Ge–D stretches of fluoro(methyl)germane, deuterated, with 4 quanta

In fluoro(methyl)germane (SMILES [CH3][GeH2][F]), take 2 Ge–D bonds that share their Ge atom (with D in place of H), namely those of the GeD₂ group, and no other motion. With Δrᵢ a bond's extension and Morse parameters a = 1.45 Å⁻¹, let xᵢ = aᵢΔrᵢ ∈ ℝ, pᵢ = −i∂/∂xᵢ and yᵢ = 1 − exp(−xᵢ). Masses, angles and B3LYP/def2-SVP force constants, rounded, give in cm⁻¹

H = 18.1(p₁² + p₂²) − 0.35p₁p₂ + 32000(y₁² + y₂²) + 140y₁y₂.

With eigenvalues E₀ ≤ E₁ ≤ … counted by multiplicity, enclose the cluster E₁₀ to E₁₄, in which the bonds share 4 quanta. All claims are about this model, not about experiment.

Bounds, including derived ones and the highest Ritz value, are rounded outwards (lower ones down, upper ones up), and the fraction paid for each cross term is rounded up. Percentages come from the printed numbers.

Uncoupled, the Morse levels are 1522.104(v + ½) − 18.1(v + ½)². In products of those states the cluster's diagonal energies are 7239.6 for |40⟩, |04⟩; 7348.5 for |31⟩, |13⟩; 7384.8 for |22⟩. Moving one quantum gives elements such as ⟨40|H|31⟩ = −10.4 and ⟨31|H|22⟩ = −12.7; for harmonic bonds 1 and 2 with a single quantum it would be −0.175·42.05 + 70/42.05 = −5.7, where 42.05 is √(32000/18.1). The eigenvalues of this block are the usual local-mode estimate, and are not bounds.

To count levels, pay for each cross term out of its two squares (2|ab| ≤ a² + b²). That leaves 0.99 of the pᵢ² terms and 0.997 of the yᵢ² terms, so H is at least a sum of Morse oscillators with levels 1512.201(v + ½) − 17.919(v + ½)². It gives E₁₀ ≥ 7193.6, which is 44.9 too low. But it has just 15 states with at most 4 quanta, and the lowest of the others, |05⟩, proves E₁₅ ≥ 8526.6.

That is 1134 above the highest Ritz value in those 15 products, 7392.29, so Temple's inequality, with that Ritz vector's variance, gives E₁₄ ≥ 7391.72. For the other levels it would divide by spacings inside the cluster. Lehmann's method needs only the outer gap: if (H − λ)(H − 8526.6) is negative on a j-dimensional space, then E_(15−j) > λ. The table gives the distance between Lehmann's and Ritz's bounds before rounding (but with their floating-point margins), for three levels and for the widest in the cluster, which is also given relative to the cluster's spread of 154.

quanta in the basis | functions | E₀ | E₁₀ | E₁₄ | widest | widest/spread | time
≤ 4 | 15 | 1.2×10⁻⁶ | 0.29 | 0.56 | 0.56 | 0.36% | 20 ms
≤ 6 | 28 | 7.5×10⁻⁸ | 0.030 | 0.031 | 0.067 | 0.044% | 20 ms
≤ 8 | 45 | 8.4×10⁻⁸ | 0.00026 | 0.00020 | 0.00049 | 0.00032% | 30 ms
≤ 10 | 66 | 1.1×10⁻⁷ | 3.5×10⁻⁶ | 2.1×10⁻⁶ | 4.0×10⁻⁶ | 2.6×10⁻⁶% | 40 ms

The best enclosures are 1513.04723 ≤ E₀ ≤ 1513.04724 and the following. The last column is the Ritz state's weight on products with all quanta in one bond, uncertified.

level | enclosure | block's eigenvalue | which is | weight
E₁₀ | [7238.50783, 7238.50785] | 7238.631 | too high | 0.99
E₁₁ | [7238.54990, 7238.54992] | 7238.674 | too high | 0.99
E₁₂ | [7341.56069, 7341.56070] | 7341.693 | too high | 0.01
E₁₃ | [7349.70611, 7349.70612] | 7349.840 | too high | 0.01
E₁₄ | [7392.06106, 7392.06107] | 7392.190 | too high | 0.0005

The same calculation encloses the lower clusters. The lowest 2 levels of a cluster span [10.982, 10.983] with 1 quantum, [3.2112, 3.2113] with 2, [0.44730, 0.44732] with 3 and [0.042050, 0.042090] with 4. So for these Ge–D bonds the span provably shrinks from 1 to 4 quanta.

Gaps and ratios use the printed bounds unless stated. Intermediate decimals and uncertified values are each rounded from full precision.